Moments of a positive wave function for a sextic potential in two dimensions

(a) A particle in two dimensions has H = −∇² + V with V = r⁶ + 2r⁴ + 4r² (ħ²/2m = 1). E₀ is its lowest energy. Enclose E₀ by the method of Handy and Bessis, with no trial state.
(b) As in (a), with V = r⁶ + 4r⁴ + 4r².

Bounds are rounded outwards (lower ones down, upper ones up). Gaps and percentages come from the rounded numbers as printed.

(a) The ground state has no node, so work among radial states. Here ∇²ψ = ψ″ + ψ′/r, with weight r.

The lowest eigenfunction ψ is positive, so μₙ = (r²ⁿ e^(−r⁴/4 − r²/2), ψ) are moments of a positive measure; set μ₀ = 1. Moving H onto the test function gives Eμₙ = (H(r²ⁿ e^(−r⁴/4 − r²/2)), ψ), which fixes each next moment.

Eμ₀ = 2μ₀ + 7μ₁ gives μ₁ = (E − 2)/7. Now μ₁ ≥ 0, that is E ≥ 2.

Eμ₁ = −4μ₀ + 6μ₁ + 11μ₂ gives μ₂ = (E² − 8E + 40)/77. By Cauchy–Schwarz, μ₀μ₂ − μ₁² ≥ 0, that is −E² − 3E + 59 ≥ 0. Its real zeros are near −9.33 and 6.326. It is negative for E ≥ 6.4, so E₀ < 6.4.

Eμ₂ = −16μ₁ + 10μ₂ + 15μ₃ gives μ₃ = (E³ − 18E² + 296E − 752)/1155. By Cauchy–Schwarz, μ₁μ₃ − μ₂² ≥ 0, that is −E⁴ + 5E³ + 373E² − 1296E − 1864 ≥ 0. Its real zeros are near −18.6, −1.10, 4.5482 and 20.1. It is negative on [2, 4.54], so E₀ > 4.54.

Eμ₃ = −36μ₂ + 14μ₃ + 19μ₄ gives μ₄ = (E⁴ − 32E³ + 1088E² − 9216E + 32128)/21945. By Cauchy–Schwarz, μ₂μ₄ − μ₃² ≥ 0, that is −E⁶ + 21E⁵ + 839E⁴ − 14240E³ + 15392E² − 231616E + 2133056 ≥ 0. Its real zeros are near −28.1, 5.2229, 14.6 and 33.6. It is negative on [5.23, 6.4], so E₀ < 5.23.

So 4.54 ≤ E₀ ≤ 5.23, a gap of 14% of the zero-point energy. Numerically (uncertified) E₀ ≈ 4.960. On the same scale the lower bounds 2.00 and 4.54 miss it by 60% and 8.5%, and the upper bounds 6.40 and 5.23 by 29% and 5.4%.

(b) The lowest eigenfunction ψ is positive, so μₙ = (r²ⁿ e^(−r⁴/4 − r²), ψ) are moments of a positive measure; set μ₀ = 1. Moving H onto the test function gives Eμₙ = (H(r²ⁿ e^(−r⁴/4 − r²)), ψ), which fixes each next moment.

Eμ₀ = 4μ₀ + 4μ₁ gives μ₁ = (E − 4)/4. Now μ₁ ≥ 0, that is E ≥ 4.

Eμ₁ = −4μ₀ + 12μ₁ + 8μ₂ gives μ₂ = (E² − 16E + 64)/32. By Cauchy–Schwarz, μ₀μ₂ − μ₁² ≥ 0, that is 32 − E² ≥ 0. Its real zeros are near −5.66 and 5.6569. It is negative for E ≥ 5.66, so E₀ < 5.66.

Eμ₂ = −16μ₁ + 20μ₂ + 12μ₃ gives μ₃ = (E³ − 36E² + 512E − 1792)/384. By Cauchy–Schwarz, μ₁μ₃ − μ₂² ≥ 0, that is −E⁴ + 16E³ + 160E² − 1536E + 2048 ≥ 0. Its real zeros are near −11.4, 1.67, 5.30592 and 20.4. It is negative on [4, 5.305], so E₀ > 5.305.

Eμ₃ = −36μ₂ + 28μ₃ + 16μ₄ gives μ₄ = (E⁴ − 64E³ + 1952E² − 23040E + 77824)/6144. By Cauchy–Schwarz, μ₂μ₄ − μ₃² ≥ 0, that is −E⁶ + 48E⁵ − 160E⁴ − 13312E³ + 149504E² − 819200E + 2097152 ≥ 0. Its real zeros are near −18.1, 5.38772, 18.9 and 36.1. It is negative on [5.388, 5.66], so E₀ < 5.388.

So 5.305 ≤ E₀ ≤ 5.388, a gap of 1.5% of the zero-point energy. Numerically (uncertified) E₀ ≈ 5.3684. On the same scale the lower bounds 4.000 and 5.305 miss it by 25% and 1.2%, and the upper bounds 5.660 and 5.388 by 5.4% and 0.37%.